Bounds on ground-state correlations in the spinless t–V model on a chain with four-rings and four sites per cell at n = 1/2

Spinless fermions move on an infinite one-dimensional lattice with sites A, B, C and D in each cell. Each cell's bonds, with the far end's cell offset in brackets, are of five types:
  α: A–B
  β: A–C, A–D
  γ: A–A(1)
  δ: B–B(1)
  ζ: C–D(1)
Coordination numbers are 5 for A, 3 for B, and 2 for C and D.

  H = Σ_bonds [−t T_ij + V q_i q_j],

with T_ij = c†_i c_j + h.c. and q_i = n_i − ½. Here t = 1 and V = 4. There are n = 1/2 fermions per site, or 2 per cell, and e is the ground-state energy per site. What can be proved about ⟨q(B0) q(B1)⟩ and ⟨T(A0,A1)⟩ and about other local means, in any ground state averaged over the translations and point symmetries of H? Sites are named by position, so B1 is site B of cell 1.

Bounds and proved ranges are rounded outwards (lower ends down, upper ends up). Percentages and ratios come from the printed numbers.

Averaging also over the particle–hole symmetry changes none of the means bounded here. The state's expectation values (moments) have the given density, and obey four more kinds of constraint. Minimizing and maximizing a mean over all symmetric moments that do so is a semidefinite program, whose dual certifies the range.

Positivity: ⟨O†O⟩ ≥ 0 for every O on one bond, and for all linear combinations of the following. Operators are taken from windows: those of radius 0 to 4, counted in bonds, around the site B0 hold 1, 4, 10, 18 and 26 sites. The largest supplies c_i. That of radius 3 supplies n_i; c†_i c_j; c_i c_j; q_i c_j. Here a pair i, j is a bond. Adjoints are included. Positivity is also imposed for all O on the sites A0 B0 C0 A1 B1 D1. These involve 541 moments and give e ≥ −1.6903.

Energy: a ground state lies below every trial state. Uncorrelated sites, filled at random, have energy 0. A Hartree–Fock state in a doubled cell (densities that differ by up to 0.94 on equivalent sites) gives e ≤ −1.6698. A matrix-product state of bond dimension 16 gives e ≤ −1.6708. So the moments' energy is held below −1.6708.

Stationarity: ⟨[H, O]⟩ = 0 for every number-conserving O. A search among O of low degree gave 16 independent equations with no new moments, raising the bound to −1.6887.

Stability: the state is a ground state of H − μN for some chemical potential μ, so ⟨O†[H − μN, O]⟩ ≥ 0. This is imposed for linear combinations of one-site operators from the window of radius 3. Particle–hole symmetry allows μ = 0, so they may add or remove particles. For Hermitian O it is the sum rule ⟨[O, [H, O]]⟩ ≥ 0:
  O = q(B0) gives ⟨T(A0,B0)⟩ + 2⟨T(B0,B1)⟩ ≥ 0.

The table has the proved ranges as constraints are added, and then as some are weakened again.
constraints | ⟨q(B0) q(B1)⟩ | ⟨T(A0,A1)⟩ | seconds
single bonds and energy | −0.2500 to 0.2500 | −1.000 to 1.000 | <0.1
positivity and energy | −0.2454 to −0.1927 | −0.030 to 0.286 | 2
+ stationarity | −0.2448 to −0.1962 | −0.018 to 0.259 | 2
+ stability | −0.2448 to −0.1962 | −0.018 to 0.259 | 2
no energy ceiling | −0.2500 to 0.0630 | −0.291 to 0.654 | 2
no energy ceiling and no stability | −0.2500 to 0.2500 | −0.654 to 0.654 | 1
For ⟨q(B0) q(B1)⟩, stationarity narrows the range by 7.8%. With no ceiling it is 6.4 times as wide, and there stability cuts 37% of the range. For ⟨T(A0,A1)⟩, stationarity narrows the range by 12%. With no ceiling it is 3.4 times as wide, and there stability cuts 28% of the range.

With all constraints, the proved ranges are these, beside uncertified values.
mean | bonds apart | proved range | best trial state | mean field
⟨T(A0,A1)⟩ | 1 | −0.018 to 0.259 | 0.114 | 0.113
⟨T(A0,B0)⟩ | 1 | 0.031 to 0.341 | 0.157 | 0.155
⟨T(C0,D1)⟩ | 1 | 0.277 to 0.624 | 0.437 | 0.433
⟨T(A0,C0)⟩ | 1 | 0.102 to 0.278 | 0.180 | 0.178
⟨T(B0,B1)⟩ | 1 | 0.096 to 0.419 | 0.232 | 0.230
⟨q(B0) q(B1)⟩ | 1 | −0.2448 to −0.1962 | −0.2295 | −0.2299
⟨q(C0) q(D1)⟩ | 1 | −0.246 to −0.221 | −0.241 | −0.241
⟨q(A0) q(C0)⟩ | 1 | −0.229 to −0.184 | −0.215 | −0.215
⟨q(A0) q(B0)⟩ | 1 | −0.240 to −0.185 | −0.224 | −0.224
⟨q(A0) q(A1)⟩ | 1 | −0.239 to −0.197 | −0.223 | −0.223
⟨q(A0) q(B1)⟩ | 2 | 0.174 to 0.236 | 0.217 | 0.218
⟨q(A0) q(A2)⟩ | 2 | 0.168 to 0.238 | 0.219 | 0.220
⟨q(A0) q(D1)⟩ | 2 | 0.173 to 0.219 | 0.206 | 0.206
⟨q(B0) q(B2)⟩ | 2 | 0.144 to 0.242 | 0.216 | 0.217
⟨q(A0) q(C1)⟩ | 2 | 0.157 to 0.224 | 0.206 | 0.207
⟨q(B0) q(C0)⟩ | 2 | 0.157 to 0.220 | 0.204 | 0.205

The ranges exclude none of the mean-field values. The energy itself is known to 1.1% of the 1.6708 gained over the uncorrelated sites: −1.6887 ≤ e ≤ −1.6708.